Three electrons in a triple well, in one dimension

Three electrons (ħ = m = 1) move in the continuum on the whole line, in the potential v(x) = −6.5 exp(−(x + 3)²) − 6 exp(−x²) − 6.5 exp(−(x − 3)²). They have the softened Coulomb repulsion w(r) = 1/√(r² + 0.25). E is the lowest doublet, and E′ the lowest quartet.

Bounds, including those on v and orbital energies, are rounded outwards (lower ones down, upper ones up). Tabulated gaps come from the printed numbers.

Cutting the line at ±6 with Neumann conditions can only lower E, and v ≥ −0.001 outside. With one, two or three electrons out there, their repulsion dropped and the rest bounded as below, the energy is at least −9.621 − 0.001 = −9.622, −4.895 − 2 × 0.001 = −4.897 or −3 × 0.001 = −0.003. So a lower bound for |x| < 6 holds on the whole line, up to −9.622.

Inside the cuts, orbitals 1 to 5 have energies of at least −4.895, −4.894, −4.475, −2.266, −2.156. Dropping w gives E ≥ −2 × 4.895 − 4.894 = −14.684.

A preliminary trial state gives E ≤ −13.41. Bazley's inequality w ≥ P[P(w + c)⁻¹P]⁻¹P − c holds for any projection P and shift c > 0. If P keeps the orbital products with energy under the cutoff −13.41 + 3c, all others stay at or above −13.41, and a finite matrix gives the bound. Projected singly, the pairs in the orbitals (1,1,2), even or odd under exchange, would trade means for harmonic means:
pair | number | ⟨w⟩ | 1/⟨1/(w + 0.3)⟩ − 0.3
(1,1) even | 1 | 0.832 | 0.432
(1,2) odd | 1.5 | 0.832 − 0.664 ≈ 0.168 | 0.168
(1,2) even | 0.5 | 0.832 + 0.664 ≈ 1.496 | 1.386
First order is about −14.684 + 0.832 + 1.5 × 0.168 + 0.5 × 1.496 ≈ −12.852. The cutoff −12.51 keeps eight doublets and gives −13.426. The best trial state's main configurations in the first eight orbitals have these uncertified weights.
orbitals | energy | in that matrix's lowest state | in the best trial state
(1,2,3) | −4.895 − 4.894 − 4.475 = −14.264 | 0.9884 | 0.9870
(1,1,2) | −2 × 4.895 − 4.894 = −14.684 | 0.0099 | 0.0101
(2,3,3) | −4.894 − 2 × 4.475 = −13.844 | 0.0017 | 0.0016
(2,3,5) | −4.894 − 4.475 − 2.156 = −11.525 | left out | 0.0005
(1,3,4) | −4.895 − 4.475 − 2.266 = −11.636 | left out | 0.0005
all others | – | under 0.0005 | 0.0003

Rayleigh–Ritz with walls at ±6 gives upper bounds, and gaps are relative to w's effect, 1.27.
c | cutoff | Neumann states | lower | upper | gap | time
0.3 | −12.51 | 8 | −13.426 | −13.407 | 1.5% | 30 ms
1 | −10.41 | 35 | −13.41151 | −13.41061 | 0.071% | 30 ms
2 | −7.41 | 123 | −13.410965 | −13.410912 | 0.0042% | 40 ms
3 | −4.41 | 323 | −13.410941 | −13.410923 | 0.0014% | 80 ms
So −13.410941 ≤ E ≤ −13.410923. Even without w, the enclosures of the orbital energies would leave a gap of 7.4×10⁻⁶. Removing electrons in turn (the least spin is lowest, by Lieb–Mattis) leaves two electrons in [−9.62002, −9.62001], costing 3.790903 to 3.790931, then one electron in [−4.89436, −4.89435], costing 4.72565 to 4.72567.

The same method encloses the other state.
state | bound without w (inside the cuts) | main orbitals and weight | lower | upper | minus E
lowest quartet | −14.264 | (1,2,3), over 99% | −13.409618 | −13.409605 | [0.001305, 0.001336]

Other repulsions give:
w | E | E′ − E
0.1/√(r² + 0.25) | [−14.49979, −14.49965] | [0.32259, 0.32274]
0.25/√(r² + 0.25) | [−14.22768, −14.22701] | [0.17824, 0.17893]
0.5/√(r² + 0.25) | [−13.84378, −13.84356] | [0.00826, 0.00850]
1.5/√(r² + 0.25) | [−12.98626, −12.98624] | [0.00067, 0.00071]